Moment bounds for a linear bridge between formally t₂g¹ and t₂g⁵ ions

The cluster has eight orbitals and 10 electrons, with model parameters in eV:
- ion A: orbitals xz, yz and xy at ε = 2.8, with yz raised by 0.5; U = 4, J = 0.6
- ligand L: orbitals x and y at ε = 0; no interaction
- ion B: orbitals xz, yz and xy at ε = −8, with yz raised by 0.5; U = 4, J = 0.6
Each atom has Σ εᵢnᵢ + U Σ nᵢ↑nᵢ↓, plus Kanamori's (U − 5J/2)nᵢnⱼ − 2J Sᵢ·Sⱼ + J(c†ᵢ↑c†ᵢ↓cⱼ↓cⱼ↑ + h.c.) for each pair of its orbitals. The hopping −t Σσ (c†ᵢσ cⱼσ + h.c.) has t = 0.4 for A(xz)–L(x), A(yz)–L(y), B(xz)–L(x) and B(yz)–L(y).

E(S) is this finite model's lowest energy with total spin S, measured from −8.7 eV, the rounded minimum without hopping. Do high-degree operators on single atoms or bilinears between atoms give the better lower bound?

Bounds are rounded outwards (lower ones down, upper ones up). Gaps and percentages come from the printed numbers, and those marked ≤ are rounded up.

Writing n(s) for n electrons with spin s, the interacting atoms have these lowest energies at and near their fillings:
- A: 0(0) at 0; 1(1/2) at 2.8; 2(0) at 9; 2(1) at 7.8
- B: 4(0) at −14.366; 4(1) at −15.3; 5(1/2) at −11.5; 6(0) at −5

Without hopping, a lowest state has 1(1/2) on A, 4(0) on L and 5(1/2) on B, at 2.8 − 11.5. With it, numerical eigenvectors give E(0) ≤ −0.14118, E(1) ≤ −0.14123, E(2) ≤ 1.0666 and E(3) ≤ 7.1103. For certified lower bounds we minimize ⟨H⟩ over symmetric moments that make ⟨X†Y⟩ positive semidefinite for X and Y in one list for the whole cluster, in a state annihilated by Σnᵢ − 10 and by the total Sᶻ − S and S⁺. The list always has 1, c, c† and the bilinears within each atom.

One route adds the bilinears between atoms, which gives the D, Q and G conditions. The other makes each interacting atom's density matrix positive, and adds the spin-½ parts of its cubic operators c†cc and quintic ones c†c†ccc, with adjoints, in which just one orbital, a hopping one, appears an odd number of times. For example, with A's orbitals numbered in order, the commutator of c₁↑ with that atom's energy is 2.8c₁↑ + 4n₁↓c₁↑ + 2.2n₂↑c₁↑ + 2.8n₂↓c₁↑ − 0.6S⁻₂c₁↓ + 0.6c†₁↓c₂↓c₂↑ + 2.2n₃↑c₁↑ + 2.8n₃↓c₁↑ − 0.6S⁻₃c₁↓ + 0.6c†₁↓c₃↓c₃↑. Spin dressing adds Sᶻc↑ + S⁻c↓, with an ion's spin and another atom's hopping electron.

constraints | moments for each S | seconds | E(0) ≥ | E(1) ≥ | gap/|E(0)|
atomic density matrices | 182, 378 | 0.7 | −0.1585 | −0.1580 | 12%
those + cubic | 336, 686 | 1.4 | −0.1489 | −0.14140 | 5.5%
those + cubic + quintic | 1742, 3498 | 31 | −0.1485 | −0.14133 | 5.2%
DQG | 280, 678 | 2.0 | −0.1476 | −0.14126 | 4.5%
DQG + atomic density matrices | 338, 798 | 3.0 | −0.14139 | −0.14126 | 0.15%
both routes | 1842, >3600 | 5.2 | −0.14123 | not solved | 0.035%
both + spin dressing | 2160, >3600 | 8.2 | −0.14121 | not solved | ≤0.03%

For the singlet, which hopping takes down to −0.141 eV, the two routes do about equally well. These are some uncertified optimal moments for S = 0, each rounded on its own, where a hop is Σσ (c†c + h.c.).

mean of | first row | with cubic | DQG | last row | trial state, symmetrized
electrons in A(xz) | 0.021 | 0.017 | 0.165 | 0.013 | 0.013
electrons in A(yz) | 0.014 | 0.011 | 0.009 | 0.009 | 0.009
electrons in A(xy) | 0.996 | 1.000 | 0.943 | 1.000 | 1.000
electrons in L(x) | 1.986 | 1.988 | 1.989 | 1.988 | 1.988
electrons in L(y) | 1.983 | 1.985 | 1.988 | 1.987 | 1.987
electrons in B(xz) | 1.993 | 1.998 | 1.846 | 1.999 | 1.999
electrons in B(yz) | 1.007 | 1.002 | 1.061 | 1.004 | 1.004
electrons in B(xy) | 2.000 | 2.000 | 2.000 | 2.000 | 2.000
spin squared on A | 0.789 | 0.779 | 0.872 | 0.770 | 0.770
spin squared on B | 0.750 | 0.751 | 0.851 | 0.748 | 0.748
hop A(xz)–L(x) | 0.333 | 0.311 | 0.272 | 0.305 | 0.305
hop A(yz)–L(y) | 0.293 | 0.276 | 0.263 | 0.273 | 0.273
hop L(x)–B(xz) | 0.020 | 0.008 | 0.032 | 0.007 | 0.007
hop L(y)–B(yz) | 0.165 | 0.152 | 0.117 | 0.122 | 0.122
spin product of A and B | −0.758 | −0.758 | −0.853 | −0.750 | −0.750

Scaling every hopping changes the comparison as follows.

S | factor | E(S) ≤ | with cubic | gap | DQG | gap
0 | 0.25 | −0.00881 | −0.00926 | 5.1% | −0.0205 | 133%
0 | 0.5 | −0.0352 | −0.0371 | 5.4% | −0.0457 | 30%
0 | 2 | −0.5642 | −0.6027 | 6.8% | −0.5697 | 0.97%
0 | 4 | −2.1927 | −2.390 | 9.0% | −2.2230 | 1.4%
1 | 0.25 | −0.008819 | −0.008820 | ≤0.02% | −0.008820 | ≤0.02%
1 | 0.5 | −0.035284 | −0.035294 | ≤0.03% | −0.035286 | ≤0.01%
1 | 2 | −0.56521 | −0.5688 | 0.64% | −0.56553 | 0.057%
1 | 4 | −2.2084 | −2.2731 | 2.9% | −2.2117 | 0.15%